Two spinless fermions on a ring with two barriers

Two spinless fermions (ħ = m = 1) move in the continuum on a ring of circumference 12, with −6 ≤ x ≤ 6, in the potential v(x) = 0.2χ[−1.5, −0.5] + 0.5χ[0.5, 1.5], where χ is 1 on its interval and 0 elsewhere. They have the Rydberg-dressed repulsion w(r) = 1/[1 + (r/2)⁶] along the chord r = (12/π)|sin(πΔx/12)|. E is the lowest level without flux. What does a flux Φ of half a quantum do?

Bounds, including those on w and one-particle levels, are rounded outwards (lower ones down, upper ones up). Tabulated gaps come from the printed numbers.

The lowest one-particle levels are:
Φ | orbital | free wavenumber | energy to first order in v | certified at least
0 | 1 | 0 | 0 + 0.0583 | 0.0299
0 | 2, 3 | ±(1/6)π | 0.1371 + 0.0583 ± 0.0347 | 0.1563, 0.2333
0 | 4, 5 | ±(1/3)π | 0.5483 + 0.0583 ± 0.0300 | 0.5805, 0.6332
½ | 1, 2 | ±(1/12)π | 0.0343 + 0.0583 ± 0.0514 | 0.0395, 0.1125
½ | 3, 4 | ±(1/4)π | 0.3084 + 0.0583 ± 0.0225 | 0.3432, 0.3949
Dropping w gives E ≥ 0.0299 + 0.1563 = 0.1862, and w ≥ w(12/π) ≥ 0.020 raises that to 0.2062.

A preliminary trial state gives E ≤ 0.28. Bazley's inequality w ≥ P[P(w + c)⁻¹P]⁻¹P − c holds for any projection P and shift c > 0. If P keeps the orbital products with energy under the cutoff 0.28 + c, all others stay at or above 0.28, and a finite matrix gives the bound. For the orbitals (1,2) alone, ⟨w⟩ ≈ 0.396 − 0.266 ≈ 0.130 would become 1/2.640 − 0.3 ≈ 0.079 at c = 0.3. The cutoff 0.58 keeps (1,2), (1,3) and (2,3), where 1/(w + 0.3) ≈ [[2.640, 0.012, 0.282], [0.012, 2.592, −0.005], [0.282, −0.005, 2.192]]. From unrounded entries and orbital energies, H becomes [[0.270, −0.002, −0.049], [−0.002, 0.349, 0.001], [−0.049, 0.001, 0.552]], which gives 0.261. The final trial state's main configurations in the first eight orbitals have these uncertified weights.
orbitals | energy | in that matrix's lowest state | in the final trial state
(1,2) | 0.0299 + 0.1563 = 0.1862 | 0.9715 | 0.9368
(2,3) | 0.1563 + 0.2333 = 0.3896 | 0.0281 | 0.0354
(2,5) | 0.1563 + 0.6332 = 0.7895 | left out | 0.0072
(3,4) | 0.2333 + 0.5805 = 0.8138 | left out | 0.0068
(2,4) | 0.1563 + 0.5805 = 0.7368 | left out | 0.0060
(3,5) | 0.2333 + 0.6332 = 0.8665 | left out | 0.0031
(1,4) | 0.0299 + 0.5805 = 0.6104 | left out | 0.0021
all others | – | 0.0004 | 0.0026

Rayleigh–Ritz gives upper bounds, and gaps are relative to w's effect, 0.0849.
c | cutoff | states | lower | upper | gap | time
0.3 | 0.58 | 3 | 0.261 | 0.299 | 45% | 80 ms
1 | 1.28 | 10 | 0.2706 | 0.2720 | 1.6% | 80 ms
3 | 3.28 | 31 | 0.271103 | 0.271184 | 0.095% | 80 ms
10 | 10.28 | 114 | 0.2711367 | 0.2711395 | 0.0033% | 0.12 s
At the fixed cutoff 3.28, c = 0.15 gives 0.270779, c = 1.5 gives 0.271049, c = 3 gives 0.271103 and c = 3.3 gives only the omitted states' 3.28 − 3.3 = −0.02. Altogether 0.2711367 ≤ E ≤ 0.2711395. Even without w, the enclosures of the orbital energies would leave a gap of 1.7×10⁻⁶.

The same method encloses the other state.
state | bound without w | main orbitals and weight | lower | upper | minus E
lowest level at Φ = ½ | 0.1520 | (1,2), 95% | 0.2375767 | 0.2375807 | [−0.0335628, −0.0335560]
The flux lowers the ground state by between 0.0335560 and 0.0335628.

Other repulsions give:
w | ground state at Φ = 0 | at Φ = ½ | shift
0.1/[1 + (r/2)⁶] | [0.19853, 0.19855] | [0.16411, 0.16413] | [−0.03444, −0.03440]
0.25/[1 + (r/2)⁶] | [0.21446, 0.21447] | [0.18002, 0.18004] | [−0.03445, −0.03442]
0.5/[1 + (r/2)⁶] | [0.23655, 0.23657] | [0.20235, 0.20236] | [−0.03422, −0.03419]
1.5/[1 + (r/2)⁶] | [0.29903, 0.29904] | [0.26602, 0.26604] | [−0.03302, −0.03299]